C–H stretches of 2-methyl-1,3,4-thiadiazole with 2 quanta

In 2-methyl-1,3,4-thiadiazole (SMILES Cc1nncs1), take 3 C–H bonds that share their C atom, namely those of the CH₃ group, and no other motion. With Δrᵢ a bond's extension and Morse parameters a = (1.92, 1.94, 1.94) Å⁻¹, let xᵢ = aᵢΔrᵢ ∈ ℝ, pᵢ = −i∂/∂xᵢ and yᵢ = 1 − exp(−xᵢ). Masses, angles and B3LYP/def2-SVP force constants, rounded, give in cm⁻¹

H = 66.8p₁² + 68.2(p₂² + p₃²) − 3.39(p₁p₂ + p₁p₃) − 3.22p₂p₃ + 37100y₁² + 35300(y₂² + y₃²) + 200(y₁y₂ + y₁y₃) + 440y₂y₃.

With eigenvalues E₀ ≤ E₁ ≤ … counted by multiplicity, enclose the cluster E₄ to E₉, in which the bonds share 2 quanta. All claims are about this model, not about experiment.

Bounds, including derived ones and the highest Ritz value, are rounded outwards (lower ones down, upper ones up), and the fraction paid for each cross term is rounded up. Percentages come from the printed numbers.

Uncoupled, the Morse levels are 3148.511(v + ½) − 66.8(v + ½)² for bond 1 and 3103.198(v + ½) − 68.2(v + ½)² for bonds 2, 3. In products of those states the cluster's diagonal energies are 10524.0 for |200⟩; 10610.1 for |110⟩, |101⟩; 10425.5 for |020⟩, |002⟩; 10562.7 for |011⟩. Moving one quantum gives elements such as ⟨200|H|110⟩ = −44.6, ⟨110|H|101⟩ = −25.2, ⟨110|H|011⟩ = −32.7 and ⟨020|H|011⟩ = −34.4; for harmonic bonds 1 and 2 with a single quantum it would be −1.695·23.16 + 100/23.16 = −34.9, where 23.16 is the geometric mean of √(37100/66.8) and √(35300/68.2). The eigenvalues of this block are the usual local-mode estimate, and are not bounds.

To count levels, pay for each cross term out of its two squares (2|ab| ≤ a² + b²). That leaves (0.948, 0.95, 0.95) of the pᵢ² terms and (0.994, 0.99, 0.99) of the yᵢ² terms, so H is at least a sum of Morse oscillators with levels 3056.346(v + ½) − 63.3264(v + ½)² for bond 1 and 3009.462(v + ½) − 64.79(v + ½)² for bonds 2, 3. It gives E₄ ≥ 10119.5, which is 266 too low. But it has just 10 states with at most 2 quanta, and the lowest of the others, |003⟩, proves E₁₀ ≥ 12740.3.

That is 2095 above the highest Ritz value in those 10 products, 10645.28, so Temple's inequality, with that Ritz vector's variance, gives E₉ ≥ 10640.45. For the other levels it would divide by spacings inside the cluster. Lehmann's method needs only the outer gap: if (H − λ)(H − 12740.3) is negative on a j-dimensional space, then E_(10−j) > λ. The table gives the distance between Lehmann's and Ritz's bounds before rounding, for three levels and for the widest in the cluster, which is also given relative to the cluster's spread of 258.

quanta in the basis | functions | E₀ | E₄ | E₉ | widest | widest/spread | time
≤ 2 | 10 | 0.062 | 8.0 | 4.8 | 8.0 | 3.1% | 40 ms
≤ 4 | 35 | 0.00052 | 1.2 | 0.57 | 1.2 | 0.47% | 60 ms
≤ 6 | 84 | 9.3×10⁻⁶ | 0.014 | 0.0097 | 0.014 | 0.0054% | 100 ms
≤ 8 | 165 | 5.1×10⁻⁷ | 0.00040 | 0.00026 | 0.00040 | 0.00016% | 400 ms

The best enclosures are 4626.11437 ≤ E₀ ≤ 4626.11438 and the following. The last column is the Ritz state's weight on products with all quanta in one bond, uncertified.

level | enclosure | block's eigenvalue | which is | weight
E₄ | [10385.7043, 10385.7048] | 10388.70 | too high | 0.78
E₅ | [10415.1062, 10415.1067] | 10417.45 | too high | 0.96
E₆ | [10489.8114, 10489.8118] | 10492.37 | too high | 0.81
E₇ | [10568.0112, 10568.0116] | 10569.86 | too high | 0.23
E₈ | [10642.7325, 10642.7329] | 10644.42 | too high | 0.04
E₉ | [10643.5372, 10643.5376] | 10645.12 | too high | 0.18

The same calculation encloses the lower clusters. The lowest 3 levels of a cluster span [118.77, 118.78] with 1 quantum and [104.10, 104.11] with 2. So for these C–H bonds the span provably shrinks from 1 to 2 quanta.

Gaps and ratios use the printed bounds unless stated. Intermediate decimals and uncertified values are each rounded from full precision.